An electron in a nanocrystal of tetrahedral symmetry with 20 facets

In nm, the crystal is cut out by x + y ≤ 8, x + y − z ≤ 8 and x + y + z ≤ 10, with their images under permutations of x, y and z and changes of two signs. Bound the lowest eigenvalue λ of the continuum −∇² with hard walls, and the confinement energy 38.1λ/m meV for an effective mass of m = 0.067 electron masses.

Bounds are rounded outwards (lower ones down, upper ones up). Gaps, percentages and energies in meV come from the printed bounds.

facet | copies | corners | area | distance from (0, 0, 0) | copies×area/distance
x + y = 8 | 12 | (8, 0, 0), (0, 8, 0), (2, 6, 2), (6, 2, 2) | 12√2 | 4√2 | 36
x + y − z = 8 | 4 | (0, 0, −8), (0, 8, 0), (8, 0, 0) | 32√3 | 8√3/3 | 48
x + y + z = 10 | 4 | (6, 2, 2), (2, 6, 2), (2, 2, 6) | 8√3 | 10√3/3 | 48/5

The volume is 384 + 1024/3 + 320/3 = 832, and a ball of that volume has a lower level (Faber–Krahn), so λ ≥ 0.2899. A trial state that is constant on scaled copies of the surface gives λ ≤ π²Σ(area/distance)/(3×volume) ≈ π²×93.600/(3×832.00), at most 0.3702.

The section at height z or −z has the area S = 128 − 16z − z² for 0 ≤ z ≤ 2, 156 − 36z + 2z² for 2 ≤ z ≤ 6 and 192 − 48z + 3z² for 6 ≤ z ≤ 8. By Faber–Krahn in the plane it costs at least V = (2.4048255…)²π/S, so the lowest level of −f″ + Vf is a lower bound. With each slab's least V, integrate −f″ + Vf = 0.259f downwards from f(8) = 0:

down to z | largest S | V ≥ | −f′/f
7.5 | 0.7500 | 24.2 | 4.97
7 | 3.000 | 6.05 | 2.56
6.5 | 6.750 | 2.69 | 1.73
6 | 12.00 | 1.51 | 1.29
5.5 | 18.50 | 0.982 | 1.01
5 | 26.00 | 0.698 | 0.823
4.5 | 34.50 | 0.526 | 0.680
4 | 44.00 | 0.412 | 0.565
3.5 | 54.50 | 0.333 | 0.470
3 | 66.00 | 0.275 | 0.387
2.5 | 78.50 | 0.231 | 0.313
2 | 92.00 | 0.197 | 0.243
1.5 | 101.8 | 0.178 | 0.180
1 | 111.0 | 0.163 | 0.121
0.5 | 119.8 | 0.151 | 0.063
0 | 128.0 | 0.141 | 0.0030

With no node and f still growing at the middle, λ ≥ 0.259. Among states even under x ↔ y and x ↔ −y, Liu's Crouzeix–Raviart bound (11754 faces) puts the first two levels above 0.296 and 0.546. Given the second, Lehmann–Goerisch turns each Ritz upper bound into a lower one, here with polynomials on 58 tetrahedra:

degree | functions | lower | upper | gap/upper | time
2 | 70 | 0.307 | 0.332 | 7.5% | 10 ms
3 | 244 | 0.32058 | 0.32153 | 0.30% | 30 ms
4 | 588 | 0.32104 | 0.32126 | 0.068% | 60 ms
6 | 2018 | 0.321160 | 0.321191 | 0.0097% | 0.4 s

With 0.321160 ≤ λ ≤ 0.321191, the energy is 182.629 to 182.648 meV, of which Faber–Krahn proves 90% and the slices 81%. The lowest level that is odd under x ↔ y lies in [0.6360, 0.6373], by the same method, so it is 179.01 to 179.78 meV higher.